Charge transfer with five strictly correlated electrons on 9 sites of a square lattice

A finite lattice model has five electrons, at most one per site. The sites are A (0,0), B (1,0), C (2,0), D (0,1), E (1,1), F (2,1), G (0,2), H (1,2), J (2,2):

  A B C
  D E F
  G H J

The Coulomb pair energy 60/r is rounded to w = 60, 42, 30, 27, 21 at squared distances r² = 1, 2, 4, 5, 8. For 0 ≤ x ≤ 0.9 the mean occupations are ρ = A 0.4, B 0.5, C 1 − x, D 0.1 + x, E 0.9, F 0.5, G 0.6, H 0.8, J 0.2. A plan is a mixture of configurations (lists of occupied sites) with these means, and V(x) is the least mean repulsion of any plan.

The pair energies are
   B  C  D  E  F  G  H  J
A 60 30 60 42 27 30 27 21
B    60 42 60 42 27 30 27
C       27 42 60 21 27 30
D          60 30 60 42 27
E             60 42 60 42
F                27 42 60
G                   60 30
H                      60

Lower bounds. For a potential u on the sites, let c be the least of repulsion minus summed u over the 126 configurations. Averaging over a plan gives V(x) ≥ c + Σ u_i ρ_i(x), a line of slope u_D − u_C. Each u below is optimal at the stated x, and a configuration that attains c is in brackets.
1. At x = 0, u = (0, 51, 42, 33, 99, 63, 24, 75, 27) has c = 417 − 279 = 138 (ACEFH) and Σuρ = 271.2 − 9x, so V ≥ 409.2 − 9x.
2. At x = 0.9, u = (24, 42, 0, 84, 114, 33, 48, 81, 15) has c = 417 − 303 = 114 (ACDEH) and Σuρ = 254.7 + 84x, so V ≥ 368.7 + 84x.
3. Lines 1 and 2 cross at x ≈ 0.44, where u = (0, 48, 30, 51, 96, 48, 30, 66, 15) has c = 381 − 222 = 159 (ACEGH) and Σuρ = 243.3 + 21x, so V ≥ 402.3 + 21x.
4. Lines 1 and 3 cross at x = 0.23, where u = (0, 48, 30, 33, 96, 51, 15, 66, 15) has c = 417 − 243 = 174 (ACEFH) and Σuρ = 234 + 3x, so V ≥ 408 + 3x.
5. Lines 2 and 3 cross at x ≈ 0.53, where u = (18, 36, 0, 69, 99, 33, 33, 66, 15) has c = 417 − 252 = 165 (ACDEH) and Σuρ = 213.3 + 69x, so V ≥ 378.3 + 69x.
6. Lines 3 and 4 cross at x ≈ 0.32, where u = (0, 48, 30, 48, 96, 51, 30, 69, 18) has c = 381 − 225 = 156 (ACEGH) and Σuρ = 247.5 + 18x, so V ≥ 403.5 + 18x.
7. Lines 2 and 5 cross at x = 0.64, where u = (18, 36, 0, 78, 108, 33, 42, 75, 15) has c = 417 − 279 = 138 (ACDEH) and Σuρ = 234.9 + 78x, so V ≥ 372.9 + 78x.

Upper bounds. At both ends, and wherever the highest line changes, a plan attains it:
x = 0: 0.3 ACEFH + 0.3 BCEGH + 0.1 ACEGJ + 0.1 BCDFH + 0.1 BCEGJ + 0.1 CEFGH costs 0.3·417 + 0.3·429 + 0.1·330 + 0.1·402 + 0.1·381 + 0.1·441 = 409.2.
Lines 1 and 4, x = 1.2/12 = 0.1: 0.3 BCEGH + 0.2 ACEFH + 0.2 ACEGJ + 0.1 BCDFH + 0.1 BEFGH + 0.1 CDEFH costs 0.3·429 + 0.2·417 + 0.2·330 + 0.1·402 + 0.1·450 + 0.1·450 = 408.3.
Lines 4 and 6, x = 4.5/15 = 0.3: 0.2 ACEGH + 0.2 ACEGJ + 0.2 BDEFH + 0.1 BCDFH + 0.1 BCEGH + 0.1 BEFGH + 0.1 CDEFH costs 0.2·381 + 0.2·330 + 0.2·468 + 0.1·402 + 0.1·429 + 0.1·450 + 0.1·450 = 408.9.
Lines 6 and 3, x = 1.2/3 = 0.4: 0.3 BDEFH + 0.2 ACEGH + 0.2 ACEGJ + 0.1 BCEGH + 0.1 BDFGH + 0.1 CDEFH costs 0.3·468 + 0.2·381 + 0.2·330 + 0.1·429 + 0.1·402 + 0.1·450 = 410.7.
Lines 3 and 5, x = 24/48 = 0.5: 0.4 BDEFH + 0.3 ACEGH + 0.1 ACEGJ + 0.1 BDFGH + 0.1 CDEGJ costs 0.4·468 + 0.3·381 + 0.1·330 + 0.1·402 + 0.1·381 = 412.8.
Lines 5 and 7, x = 5.4/9 = 0.6: 0.3 ACEGH + 0.3 BDEFH + 0.1 ADEFH + 0.1 BDEGJ + 0.1 BDFGH + 0.1 CDEGJ costs 0.3·381 + 0.3·468 + 0.1·450 + 0.1·417 + 0.1·402 + 0.1·381 = 419.7.
Lines 7 and 2, x = 4.2/6 = 0.7: 0.2 ACEGH + 0.2 ADEFH + 0.2 BDEFH + 0.2 BDEGJ + 0.1 BDFGH + 0.1 CDEGH costs 0.2·381 + 0.2·450 + 0.2·468 + 0.2·417 + 0.1·402 + 0.1·441 = 427.5.
x = 0.9: 0.4 ADEFH + 0.2 BDEGH + 0.2 BDEGJ + 0.1 BDFGH + 0.1 CDEGH costs 0.4·450 + 0.2·483 + 0.2·417 + 0.1·402 + 0.1·441 = 444.3.
Mixing neighbouring plans attains it in between, so V is exact throughout. Its greatest sag below its end-to-end chord is 15.9, and relative to that the largest gap was 39% with 2 lines, 10% with 3 or 4 and 2.3% with 5 or 6.

At a kink two potentials are optimal, so their difference stops a combination of counts n from fluctuating:
x | slope | in every optimal plan
0.1 | −9 → 3 | 4n(AD) + 3n(BE) + n(GH) = 8, and also n(ABDE) = 2
0.3 | 3 → 18 | 5n(DG) + n(HJ) = 6
0.4 | 18 → 21 | n(D) − n(FHJ) = −1
0.5 | 21 → 69 | 6n(AD) + n(EG) − 4n(B) − 5n(F) − 10n(C) = −2, and also n(AD) = 1
0.6 | 69 → 78 | n(DEGH) = 3
0.7 | 78 → 84 | n(CFJ) = 1
For any bias b between 21 and 69, V(x) − bx is least at x = 0.5.